Two-electron density-matrix bounds for cyclopropenone (C₃H₂O), (12e, 11o)

The model geometry is planar C2v, with these bond lengths in Å: C1–O 1.19; C1–C2, C1–C3 1.43; C2–C3 1.35; C2–H1, C3–H2 1.07. Angle: H1–C2–C1 153°. H is the Coulomb Hamiltonian of 12 electrons in the 11 natural orbitals of a ¹A₁ CASSCF/cc-pVDZ solution, with 8 inner orbitals (5 a₁, 3 b₂) kept full. This finite model is defined by its integrals in double precision, and its lower bounds say nothing about the continuum.

Orbitals (C2v labels; main atomic weights):
1 (a₁): on O; O 2s 83%
2 (a₁): σ(C–H); H 1s 41%, C2/C3 2p 35%
3 (b₂): σ(C–H); H 1s 43%, C2/C3 2p 36%
4 (a₁): σ(C1–O); O 2p 65%, C1 2p 20%
5 (b₁): π(C1–O); O 2p 50%, C1 2p 39%
6 (b₁): π(C2–C3); C2/C3 2p 77%, O 2p 22%
7 (a₂): π*(C2–C3); C2/C3 2p 100%
8 (b₁): π*(C1–O); C1 2p 55%, O 2p 26%
9 (a₁): σ*(C1–O); C1 2s 30%, O 2p 24%, C1 2p 20%, non-valence 11%
10 (a₁): σ*(C–H); H 1s 55%, C2/C3 2s 23%
11 (b₂): σ*(C–H); H 1s 55%, C2/C3 2p 23%

The determinant Φ with occupations |22222200000⟩ lies at −189.5448 hartree. E is H's lowest singlet eigenvalue, in millihartree (mEh) from there, and −E will be called the correlation energy. How closely does each positivity condition bound E, and what does it forbid?

Energy bounds are rounded outwards (lower ones down, upper ones up). The gaps and percentages that follow come from the printed numbers, and are rounded down where marked ≥.

⟨H⟩ is linear in the one- and two-electron density matrices (the moments), so its minimum under conditions that every state obeys is a lower bound, here certified in interval arithmetic. The minimizing moments are called the optimum. With annihilators a, occupations n = a†a and their total N, ⟨B†B⟩ ≥ 0 for any linear combination B of monomials aa (D), a†a† (Q) or a†a (G). For aaa (T1) or a†aa (T2), the three-electron terms cancel in ⟨B†B + BB†⟩ ≥ 0. The moments are spin-invariant, and obey the sum rules ⟨X(N − 12)⟩ = ⟨XS_z⟩ = 0 for X = 1 or a†a. So the 12 electrons form 21 singlet and 45 triplet pairs, and the 10 holes 15 and 30. The 1,075 distinct moments fill blocks of these sizes.
operators | A₁ | A₂ | B₁ | B₂
D, Q, spin 0 | 25 | 11 | 17 | 13
D, Q, spin 1 | 14 | 11 | 17 | 13
G, spin 0 | 39 | 22 | 34 | 26
G, spin 1 | 39 | 22 | 34 | 26
T1, spin 1/2 | 122 | 98 | 118 | 102
T1, spin 3/2 | 36 | 44 | 44 | 41
T2, spin 1/2 | 371 | 295 | 357 | 308
T2, spin 3/2 | 158 | 142 | 162 | 143

H couples Φ by V = 111 mEh to a function with occupations |22222020000⟩ that lies Δ = 705 above it, so those two alone reach about Δ/2 − √(V² + Δ²/4) = −17. Full CI (15,492 ¹A₁ functions) gives a state Ψ with the leading weights |22222200000⟩ 0.921, |22222020000⟩ 0.023, |22220202000⟩ 0.0085, |22211201100⟩ 0.0079, |21122200011⟩ 0.0067, |22221120000⟩ 0.0050 and occupations 1.998, 1.983, 1.982, 1.981, 1.962, 1.931, 0.065, 0.045, 0.020, 0.017, 0.016. Ψ proves E ≤ −124.658 and is numerically exact, so a lower bound's gap to that is its own slack. Among cheaper upper bounds, CISD (140 functions) gives −117.1, CISDT (892 functions) gives −117.8 and CISDTQ (3,472 functions) gives −124.45.

In the ladder, Pauli caps each spin orbital at one electron. An eigenvalue is the least value of a condition's mean square over B with coefficients of norm 1, and the last column has those below −10⁻⁵ of the next two conditions, at each optimum.
conditions | E ≥ | gap | gap over −E | seconds | eigenvalues
D | −14566 | 14441.342 | 11585% | 0.7 | Q −5.0, G −30
D+Pauli | −11073 | 10948.342 | 8783% | 0.9 | Q −1.0, G −10
DQ | −1428 | 1303.342 | 1046% | 0.7 | G −3.2, T1 −0.50
DG | −148.3 | 23.642 | 19% | 1.1 | Q −0.028, T1 −0.027
DQG | −136.60 | 11.942 | 9.6% | 1.3 | T1 −0.010, T2 −0.019
DQG+T1 | −127.54 | 2.882 | 2.3% | 3.3 | T2 −0.0021
DQG+T2 | −124.902 | 0.244 | 0.20% | 25 | –
DQG+T1+T2 | −124.902 | 0.244 | 0.20% | 31 | –

D alone lets orbital 3 [σ(C–H)] hold 5.92 electrons, and Pauli closes 24% of the D gap.

The D+Pauli optimum violates Q, for example on orbital 1 [on O]. For B = a†₁↑a†₁↓, B†B = (1−n₁↑)(1−n₁↓) = 1 − n₁↑ − n₁↓ + n₁↑n₁↓ has the mean 0.001 in Ψ, but −1.000 in that optimum. In all, Q closes 88% of the D+Pauli gap. Imposing this inequality alone gives E ≥ −10437, or 6.6% of the gain from Q.

The DQ optimum violates G, for example on orbitals 2 [σ(C–H)], 4 [σ(C1–O)], 9 [σ*(C1–O)] and 10 [σ*(C–H)]. Take B₁ = a†₄↑a₂↓ and B₂ = a†₉↑a₁₀↓.
rounded mean of | Ψ | DQ
B₁†B₁ = n₂↓(1−n₄↑) = n₂↓ − n₂↓n₄↑ | 0.010 | 0.195
B₂†B₂ = (1−n₉↑)n₁₀↓ = n₁₀↓ − n₉↑n₁₀↓ | 0.008 | 0.135
B₁†B₂ = a†₂↓a₄↑a†₉↑a₁₀↓ = a†₂↓a†₉↑a₁₀↓a₄↑ | −0.001 | 0.790
In the last column the cross term's size exceeds the Cauchy–Schwarz limit √(0.195×0.135) = 0.162. For B = B₁ − B₂, ⟨B†B⟩ = 0.195 + 0.135 − 2×0.790 = −1.250, against 0.020 in Ψ. In all, G closes 99.1% of the DQ gap. Imposing this 2×2 block alone gives E ≥ −1426, or 0.2% of the gain from G. All of G on these 4 orbitals gives E ≥ −1422, or 0.5% of that gain.

The DG optimum violates Q, for example on orbitals 3 [σ(C–H)], 6 [π(C2–C3)] and 7 [π*(C2–C3)]. Take B₁ = a†₇↑a†₇↓, B₂ = a†₆↑a†₆↓ and B₃ = a†₃↑a†₃↓.
rounded mean of | Ψ | DG
B₁†B₁ = (1−n₇↑)(1−n₇↓) = 1 − n₇↑ − n₇↓ + n₇↑n₇↓ | 0.966 | 0.955
B₂†B₂ = (1−n₆↑)(1−n₆↓) = 1 − n₆↑ − n₆↓ + n₆↑n₆↓ | 0.027 | 0.035
B₃†B₃ = (1−n₃↑)(1−n₃↓) = 1 − n₃↑ − n₃↓ + n₃↑n₃↓ | 0.004 | 0.007
B₁†B₂ = a₇↓a₇↑a†₆↑a†₆↓ = a†₆↑a†₆↓a₇↓a₇↑ | −0.153 | −0.167
B₁†B₃ = a₇↓a₇↑a†₃↑a†₃↓ = a†₃↑a†₃↓a₇↓a₇↑ | −0.018 | −0.062
B₂†B₃ = a₆↓a₆↑a†₃↑a†₃↓ = a†₃↑a†₃↓a₆↓a₆↑ | 0.003 | −0.001
For B = B₁ + 4B₂ + 4B₃, the last column gives ⟨B†B⟩ = 0.955 + 16×0.035 + 16×0.007 − 8×0.167 − 8×0.062 − 32×0.001 = −0.237, against 0.190 in Ψ. In all, Q closes 49% of the DG gap. Imposing this 3×3 block alone gains next to nothing. All of Q on these 3 orbitals gains next to nothing.

The DQG optimum violates T1, for example on orbitals 5 [π(C1–O)], 6 [π(C2–C3)] and 8 [π*(C1–O)]. For B = a₈↑a₆↑a₅↑ (braces are anticommutators), {B†, B} = n₅↑n₆↑n₈↑ + (1−n₅↑)(1−n₆↑)(1−n₈↑) = 1 − n₅↑ − n₆↑ − n₈↑ + n₅↑n₆↑ + n₅↑n₈↑ + n₆↑n₈↑ has the mean 0.001 in Ψ, but −0.005 in that optimum. In all, T1 closes 76% of the DQG gap. Imposing this inequality alone gives E ≥ −136.45, or 1.7% of the gain from T1. All of T1 on these 3 orbitals gives E ≥ −136.09, or 5.6% of that gain.

The DQG optimum violates T2, for example on orbitals 5 [π(C1–O)], 6 [π(C2–C3)], 7 [π*(C2–C3)] and 8 [π*(C1–O)]. Take B₁ = a†₇↓a₈↑a₆↑ and B₂ = a†₇↓a₈↑a₅↑.
rounded mean of | Ψ | DQG
{B₁†, B₁} = n₆↑(1−n₇↓)n₈↑ + (1−n₆↑)n₇↓(1−n₈↑) = n₇↓ − n₆↑n₇↓ + n₆↑n₈↑ − n₇↓n₈↑ | 0.043 | 0.028
{B₂†, B₂} = n₅↑(1−n₇↓)n₈↑ + (1−n₅↑)n₇↓(1−n₈↑) | 0.010 | 0.001
{B₁†, B₂} = [(1−n₇↓)n₈↑ − n₇↓(1−n₈↑)]a†₆↑a₅↑ = −(n₇↓ − n₈↑)a†₆↑a₅↑ | 0.017 | 0.013
In the last column the cross term's size exceeds the Cauchy–Schwarz limit √(0.028×0.001) = 0.005. For B = B₁ − 2B₂, ⟨B†B + BB†⟩ = 0.028 + 4×0.001 − 4×0.013 = −0.020, against 0.015 in Ψ. In all, T2 closes 98% of the DQG gap. Imposing this 2×2 block alone gives E ≥ −136.51, or 0.8% of the gain from T2. All of T2 on these 4 orbitals gives E ≥ −135.62, or 8.4% of that gain.

The DQG+T1 optimum violates T2, for example on orbitals 1 [on O] and 8 [π*(C1–O)]. For B = a†₁↓a₈↑a₁↑, {B†, B} = n₁↑(1−n₁↓)n₈↑ + (1−n₁↑)n₁↓(1−n₈↑) = n₁↓ − n₁↑n₁↓ + n₁↑n₈↑ − n₁↓n₈↑ has the mean 0.00008 in Ψ, but −0.00014 in that optimum. In all, T2 closes 92% of the DQG+T1 gap. Imposing this inequality alone gives E ≥ −127.48, or 2.3% of the gain from T2. All of T2 on these 2 orbitals gives E ≥ −127.48, or 2.3% of that gain.

The optima's moments, here and above, are uncertified. In this selection, n with no arrow counts both spins, and S is an orbital's spin.
rounded mean of | Ψ | DQG+T1+T2 | DQG+T1 | DQG | DQ
n₁ | 1.998 | 1.998 | 1.998 | 1.997 | 1.314
n₂ | 1.983 | 1.983 | 1.982 | 1.980 | 1.258
n₃ | 1.982 | 1.982 | 1.981 | 1.980 | 1.258
n₄ | 1.981 | 1.980 | 1.979 | 1.978 | 1.073
n₅ | 1.962 | 1.962 | 1.960 | 1.956 | 1.156
n₆ | 1.931 | 1.930 | 1.929 | 1.920 | 1.469
n₇ | 0.065 | 0.065 | 0.067 | 0.078 | 1.008
n₈ | 0.045 | 0.045 | 0.047 | 0.050 | 0.983
n₉ | 0.020 | 0.020 | 0.021 | 0.021 | 0.996
n₁₀ | 0.017 | 0.017 | 0.018 | 0.020 | 0.744
n₁₁ | 0.016 | 0.016 | 0.017 | 0.019 | 0.742
a†₇↑a†₇↓a₆↓a₆↑ | −0.153 | −0.153 | −0.153 | −0.156 | 0.003
a†₈↑a†₈↓a₅↓a₅↑ | −0.094 | −0.094 | −0.096 | −0.101 | 0.015
a†₉↑a†₉↓a₄↓a₄↑ | −0.061 | −0.062 | −0.062 | −0.064 | 0.002
S₅·S₆ | −0.007 | −0.007 | −0.006 | −0.004 | 0.043
S₄·S₉ | −0.007 | −0.007 | −0.008 | −0.008 | −0.018

So −124.902 ≤ E ≤ −124.658. CISD provably holds at least 117.1/136.60 ≥ 85.7% of the correlation energy by DQG, and 117.1/124.902 ≥ 93.7% by DQG+T1+T2.